Three qubits on a triangle with XY exchange, and one mode with transverse coupling

With Pauli matrices X, Y, Z and an untruncated oscillator a, in units of a's quantum,
H = 0.5(Z₁ + Z₂ + Z₃) + X₁X₂ + Y₁Y₂ + X₁X₃ + Y₁Y₃ + X₂X₃ + Y₂Y₃ + a†a + (0.4(X₁ + X₃) − 0.8X₂)(a + a†).
Bound the ground energy E from below, by sums of squares and by constraints on the ground state's moments.

Bounds are rounded outwards (lower ones down, upper ones up). Gaps and percentages come from the printed numbers, unless stated otherwise.

H is real and commutes with Z₁Z₂Z₃(−1)^(a†a) and the relabelling (3 → 1, 1 → 3). A Ritz state with up to 16 quanta gives E ≤ −4.05822, which is S ≈ 1.56 below the uncoupled level at −2.500. Dropping the square A†A with A = 0.4(X₁ + X₃) − 0.8X₂ + a leaves −0.96 + 0.5(Z₁ + Z₂ + Z₃) + 1.64(X₁X₂ + X₂X₃) + Y₁Y₂ + Y₁Y₃ + Y₂Y₃ + 0.68X₁X₃, so E ≥ −4.5776, a gap of 0.33 S.

Any other squares A†A may be dropped too, if what remains acts on the qubits alone. Letting A combine a, a† and qubit operators of the same symmetry gives −4.1569, closing 81% of that gap. Further terms in A, the best pair first, with the runners-up in brackets:
X₁X₃a and X₁X₃a†: −4.0871, 94% closed (in their place, the pair with Z₁Z₂Z₃a would reach about −4.1023 and that with Y₁Z₂Y₃a −4.1070).
Y₁Z₂Y₃a and Y₁Z₂Y₃a†: −4.0836, 95% closed (in their place, the pair with Z₁Z₂Z₃a would reach about −4.0836 and that with Z₂a −4.0849).
Z₁Z₂Z₃a and Z₁Z₂Z₃a†: −4.0792, 96% closed (in their place, the pair with (Y₁Y₂Z₃a + Z₁Y₂Y₃a) would reach about −4.0817 and that with Z₂a −4.0825).

Pruned and rounded, such a certificate is H = R + Σ Qᵢⱼvᵢ†vⱼ, with Q positive semidefinite and given by its lower triangle:
v = (X₁ + X₃, i(Y₁ + Y₃), X₂, i(Y₁Z₂ + Z₂Y₃), X₁X₂X₃, X₁Y₂Y₃ + Y₁Y₂X₃, Z₁X₂Z₃, a, a†),
Q = [0.215; −0.002, 0.053; −0.26, 0.117, 0.749; −0.004, 0.078, 0.26, 0.156; 0.106, 0.102, 0.077, 0.142, 0.259; −0.059, −0.046, −0.067, −0.085, −0.117, 0.066; −0.054, −0.044, −0.056, −0.076, −0.111, 0.059, 0.055; 0.431, −0.055, −0.673, −0.102, 0.119, −0.066, −0.06, 0.926; −0.031, −0.055, −0.127, −0.102, −0.119, 0.066, 0.06, 0, 0.074].
Expanding reproduces H's terms with oscillators, here up to adjoints and relabelling:
X₁a: 0.431 − 0.031 = 0.4
X₂a: −0.673 − 0.127 = −0.8
a†a: 0.926 + 0.074 = 1
iY₁a: 0.055 − 0.055 = 0
iY₁Z₂a: 0.102 − 0.102 = 0
X₁X₂X₃a: 0.119 − 0.119 = 0
X₁Y₂Y₃a: −0.066 + 0.066 = 0
Z₁X₂Z₃a: −0.06 + 0.06 = 0
What remains is R = −2.117 + 0.496(Z₁ + Z₃) + 0.188Z₂ + 1.138(X₁X₂ + X₂X₃) + 0.598(Y₁Y₂ + Y₂Y₃) − 0.242(Z₁Z₂ + Z₂Z₃) + 0.416X₁X₃ + 0.36Y₁Y₃ − 0.02Z₁Z₃ + 0.292(X₁X₂Z₃ + Z₁X₂X₃) − 0.092(Y₁Y₂Z₃ + Z₁Y₂Y₃) − 0.312Y₁Z₂Y₃, whose lowest eigenvalue gives E ≥ −4.191. This short version closes 74% of the first gap.

Allowing every A that is linear in the oscillator is the same as minimizing ⟨H⟩ over moments of degree 2 with all ⟨A†A⟩ ≥ 0, and gives −4.0773. An eigenstate also has ⟨[H, O]⟩ = 0, which that optimum violates. Of the most violated cases, these four gain most, with shares from unrounded bounds:
[H, Z₁X₂a] = 0.8Z₁ − 0.4iY₁X₂ − 0.4Z₁X₂X₃ − 2iY₁a − Z₁X₂a + iZ₁Y₂a + 2i(X₁X₂Y₃a − Y₁X₂X₃a − Z₁Z₂Y₃a) − 0.8i(Y₁X₂a² + Y₁X₂a†a) has the mean 0.27. Imposed alone, it closes 36% of what is left.
[H, X₁Z₃a] = −0.4Z₃ − 0.4iX₁Y₃ + 0.8X₁X₂Z₃ − 2iY₃a − X₁Z₃a + iY₁Z₃a − 2i(X₁X₂Y₃a − X₁Y₂X₃a + Z₁Y₂Z₃a) − 0.8i(X₁Y₃a² + X₁Y₃a†a) has the mean −0.18. Imposed alone, it closes 29% of what is left.
[H, X₁Y₂Y₃a] = −0.4Y₂Y₃ + 0.4iX₁Y₂Z₃ − 0.8iX₁Z₂Y₃ − 2i(Z₁Y₂a + Z₁Y₃a − Y₂Z₃a − Z₂Y₃a) − i(X₁X₂Y₃a + X₁Y₂X₃a − Y₁Y₂Y₃a) − X₁Y₂Y₃a + 0.8i(X₁Y₂Z₃a² + X₁Y₂Z₃a†a) − 1.6i(X₁Z₂Y₃a² + X₁Z₂Y₃a†a) has the mean −0.27. Imposed alone, it closes 24% of what is left.
[H, X₁Z₂Z₃a] = −0.4Z₂Z₃ + 0.8iX₁Y₂Z₃ − 0.4iX₁Z₂Y₃ − 2i(Y₂Z₃a + Z₂Y₃a) − X₁Z₂Z₃a + iY₁Z₂Z₃a + 1.6i(X₁Y₂Z₃a² + X₁Y₂Z₃a†a) − 0.8i(X₁Z₂Y₃a² + X₁Z₂Y₃a†a) has the mean −0.19. Imposed alone, it closes 18% of what is left.
A ground state has ⟨O†[H, O]⟩ ≥ 0 as well, since O cannot lower its energy. One case limits the fourth moment:
O = a²: ⟨0.8(X₁a†²a + X₃a†²a) − 1.6X₂a†²a + 2a†²a²⟩ ≤ 0.

In the table O runs over the products whose commutator fits the degree, and ⟨Oᵢ†[H, Oⱼ]⟩ is a positive matrix. A row keeps the bound from a subset of its constraints if that came out higher.
constraints | moments | lower bound | gap/S | time
degree 2: squares | 67 | −4.0773 | 0.012 | 20 ms
and [H, O] | 67 | −4.0611 | 0.0018 | 20 ms
and O†[H, O] | 67 | −4.0602* | 0.0013 | 0.2 s
degree 4: squares alone | 161 | −4.0773 | 0.012 | 0.3 s
and O†[H, O] for O = a² | 161 | −4.0657 | 0.0048 | 90 ms
and [H, O] | 161 | −4.0598 | 0.0010 | 0.1 s
and O†[H, O] | 161 | −4.0598* | 0.0010 | 3 s
*Proved, but the solver was too inaccurate to tell whether these constraints give more.
Squares of degree 4 alone gain nothing, as their quartic terms cannot cancel. The solver's residuals are bounded with the ground state's ‖aᵏψ‖ ≤ 1.6ᵏ, which follows from taking those powers for O.

With ⟨H⟩ held below the Ritz bound, the sixth row encloses these moments of the equal mixture of ground states:
moment | first row's optimum (uncertified) | proved
⟨Z₁⟩ | −0.354 | [−0.338, −0.330]
⟨Z₂⟩ | −0.039 | [−0.065, −0.056]
⟨X₁X₂⟩ | −0.898 | [−0.897, −0.893]
⟨Y₁Y₂⟩ | −0.220 | [−0.211, −0.202]
⟨X₁X₃⟩ | 0.846 | [0.845, 0.854]
⟨Y₁Y₃⟩ | −0.087 | [−0.109, −0.099]
⟨X₁a⟩ | −1.328 | [−1.35, −1.32]
⟨X₂a⟩ | 1.395 | [1.37, 1.40]
⟨a²⟩ | 2.178 | [2.16, 2.20]